Magnetization curves of an Ising model on the honeycomb lattice, with J₁, J₂, J₃, J₄ and J₆

The infinite honeycomb lattice consists of the integer points (x, y) with x − y not divisible by 3, with metric R² = x² + xy + y². Each site has a spin σ = ±1, and H = Σ J σᵢσⱼ, counting each pair once, with couplings labelled by symmetry class.

class | R² | example | pairs per site
1 | 1 | (1,0) to (0,1) | 3/2
2 | 3 | (2,0) to (0,1) | 3
3 | 4 | (−1,0) to (1,0) | 3/2
4 | 7 | (−2,0) to (0,1) | 3
6 | 12 | (−2,0) to (0,2) | 3

Bound the least energy per site E₀ at each magnetization M from 0 to 1/2, for (J₁, J₂, J₃, J₄, J₆) = (3, 1, 1, 2, 2).

With spatial averages M = ⟨σ⟩ and C = ⟨σᵢσⱼ⟩, the energy per site is E = (3/2)J₁C₁ + 3J₂C₂ + (3/2)J₃C₃ + 3J₄C₄ + 3J₆C₆. An inequality that holds in every state of a small cluster can be averaged over all the cluster's symmetry images. That makes it a linear constraint on these moments in any configuration, periodic or not. Below, a, b, c, … are the values on a cluster's sites, in order, and brackets give the classes of their pairs. Coexisting domains of two structures attain the chord between their points (M, E). Kanamori's method proves a chord to be E₀ by writing E minus the chord as a sum of nonnegative terms.

For (3, 1, 1, 2, 2), E = (9/2)C₁ + 3C₂ + (3/2)C₃ + 6C₄ + 6C₆. A search of periodic cells suggests these structures, with moments (M, C₁, C₂, C₃, C₄, C₆):
I: σ = −1 only where 7x − y ≡ 1, 2, 5, 7, 11, 16, 20, 22 mod 24 (16-site cell); (0, −2/3, 1/3, −1/3, 0, −1/3); E = −9/2
II: σ = −1 only where 10x − y ≡ 1, 4, 8, 13, 17, 22, 26, 29 mod 30 (20-site cell); (1/5, −3/5, 7/15, −1/3, −1/5, −1/15); E = −17/5
III: σ = −1 only where x ≡ 0 mod 3 (6-site √3×√3 cell); (1/3, 1/9, −1/3, 1/9, 1/9, −1/3); E = −5/3
IV: σ = −1 only where 7x − y ≡ 1, 5, 10, 14 mod 24 (16-site cell); (1/2, 0, 1/3, 0, 1/6, 0); E = 2

On the centred triangle a (3,−2), b (−1,0), c (1,0), d (1,2) [ac, bc, cd in class 3; ab, ad, bd in 6], ⟨(a+b+c+d−1)²⟩ = 5 − 8M + 6C₃ + 6C₆ ≥ 1, as the sum is odd, so L₁ = 2 − 4M + 3C₃ + 3C₆ ≥ 0.
On the 6-site cluster a (2,−2), b (1,−1), c (−2,0), d (−1,0), e (0,1), f (0,2) [ab, cd, ef in 1; bd, be, de in 2; ad, ae, bc, bf, ce, df in 4; ac, af, cf in 6], ⟨(a+b+c+d+e+f−1)²⟩ = 7 − 12M + 6C₁ + 6C₂ + 12C₄ + 6C₆ ≥ 1, so L₂ = 1 − 2M + C₁ + C₂ + 2C₄ + C₆ ≥ 0.
On a (0,−2), b (2,−2), c (0,−1), d (1,−1), e (−2,0), f (−1,0), g (1,0), k (2,0), l (−1,1), m (0,1), o (−2,2), p (0,2), add these lines, whose means follow the arrows:
  −(a + b + c + d + e + f + g + k + l + m + o + p) → −12M
  ac + bd + cd + cf + dg + ef + fl + gk + gm + lm + lo + mp → 12C₁
  cg + cl + df + dm + fm + gl → 6C₂
  ab + ae + bk + eo + kp + op → 6C₃
  ag + al + bf + bm + ck + co + de + dp + em + fp + go + kl → 12C₄
  2(ak + ao + be + bp + ep + ko) → 12C₆
Over 2¹² states the least sum is −12, so L₃ = 2 − 2M + 2C₁ + C₂ + C₃ + 2C₄ + 2C₆ ≥ 0.
On the sites of L₃, add:
  −(c + d + f + g + l + m) − 2(a + b + e + k + o + p) → −18M
  2(ac + bd + ef + gk + lo + mp) + cd + cf + dg + fl + gm + lm → 18C₁
  2(cg + cl + df + dm + fm + gl) → 12C₂
  2(ab + ae + bk + eo + kp + op) + cm + dl + fg → 15C₃
  2(ag + al + bf + bm + ck + co + de + dp + em + fp + go + kl) → 24C₄
  4(ak + ao + be + bp + ep + ko) → 24C₆
Over 2¹² states the least sum is −21, so L₄ = 7 − 6M + 6C₁ + 4C₂ + 5C₃ + 8C₄ + 8C₆ ≥ 0.
On the sites of L₃, add:
  −(c + d + f + g + l + m) − 2(a + b + e + k + o + p) → −18M
  2(ac + bd + ef + gk + lo + mp) + cd + cf + dg + fl + gm + lm → 18C₁
  2(cg + cl + df + dm + fm + gl) → 12C₂
  cm + dl + fg → 3C₃
  2(ag + al + bf + bm + ck + co + de + dp + em + fp + go + kl) → 24C₄
  4(ak + ao + be + bp + ep + ko) → 24C₆
Over 2¹² states the least sum is −17, so L₅ = 17 − 18M + 18C₁ + 12C₂ + 3C₃ + 24C₄ + 24C₆ ≥ 0.
Chord I–II is not proved: E − ((11/2)M − 65/14) = (1/7)L₁ + (3/7)L₂ + (3/7)L₃ + (3/112)L₄ + (19/112)L₅ ≥ 0 falls 1/7 short.
On a (0,−2), b (1,0), c (2,0), d (−2,2) [bc in 1; ab, bd in 4; ac, ad, cd in 6], ⟨(a+b+c+d−1)²⟩ = 5 − 8M + 2C₁ + 4C₄ + 6C₆ ≥ 1, so L₆ = 2 − 4M + C₁ + 2C₄ + 3C₆ ≥ 0.
On the regular hexagon a (1,0), b (2,0), c (0,1), d (2,1), e (0,2), f (1,2) [ab, ac, bd, ce, df, ef in 1; ad, ae, bc, bf, cf, de in 2; af, be, cd in 3], ⟨(a+b+c+d+e+f−1)²⟩ = 7 − 12M + 12C₁ + 12C₂ + 6C₃ ≥ 1, so L₇ = 1 − 2M + 2C₁ + 2C₂ + C₃ ≥ 0.
On a (1,−1), b (1,0), c (2,0), d (0,1), e (2,1), f (3,1), g (0,2), k (−1,3), add:
  −2(c + d) − 3(a + b + e + f + g + k) → −22M
  ab + bc + bd + ce + dg + ef + gk → 7C₁
  be + bg + cd + eg → 4C₂
  cg + de → 2C₃
  ae + ag + bf + bk + ek + fg → 6C₄
  2(af + ak + fk) → 6C₆
Over 2⁸ states the least sum is −9, so L₈ = 9 − 22M + 7C₁ + 4C₂ + 2C₃ + 6C₄ + 6C₆ ≥ 0.
Chord II–III is exact, as E − (13M − 6) = (1/4)L₁ + (3/2)L₂ + (3/4)L₆ + (1/4)L₇ + (1/4)L₈ ≥ 0.
On (−2,0), (0,2) [in class 6], L₉ = ⟨(1−a)(1−b)⟩ = 1 − 2M + C₆ ≥ 0.
On a (2,−2), b (−2,0), c (−1,0), d (0,1), e (0,2) [bc, de in 1; cd in 2; ac, ad, bd, ce in 4; ab, ae, be in 6], ⟨(a+b+c+d+e−2)²⟩ = 9 − 20M + 4C₁ + 2C₂ + 8C₄ + 6C₆ ≥ 1, so L₁₀ = 4 − 10M + 2C₁ + C₂ + 4C₄ + 3C₆ ≥ 0.
On the sites of L₇, ⟨(a+b+c+d+e+f−3)²⟩ = 15 − 36M + 12C₁ + 12C₂ + 6C₃ ≥ 1, so L₁₁ = 7 − 18M + 6C₁ + 6C₂ + 3C₃ ≥ 0.
Chord III–IV is exact, as E − (22M − 9) = (1/4)L₁ + (3/4)L₉ + (3/2)L₁₀ + (1/4)L₁₁ ≥ 0.

So in a field, with energy E − hM, M = 1/3 for 13 < h < 22. This leaves out the structures next to an unproved chord. A linear program at fixed M also bounds E₀, starting from the range that the one-site moment leaves each term alone (Fréchet's inequalities). The table gives its bound at the M of I, II, III and IV as larger clusters are admitted, and the worst gap there, relative to the 9/2 by which I beats a random arrangement with the same M, which has E = 0.

M | 0 | 1/5 | 1/3 | 1/2 | gap
each term alone (Fréchet) | −21 | −63/5 | −7 | 0 | 367%
plus L on ≤ 4 sites | −13 | −39/5 | −13/3 | 0 | 189%
plus L on ≤ 5 sites | −10 | −27/5 | −7/3 | 3/2 | 122%
plus L on ≤ 6 sites | −17/3 | −17/5 | −5/3 | 2 | 26%
plus L on ≤ 8 sites | −17/3 | −17/5 | −5/3 | 2 | 26%
plus L on ≤ 12 sites | −9/2 | −17/5 | −5/3 | 2 | 0

The searches whose results were kept took 2 s.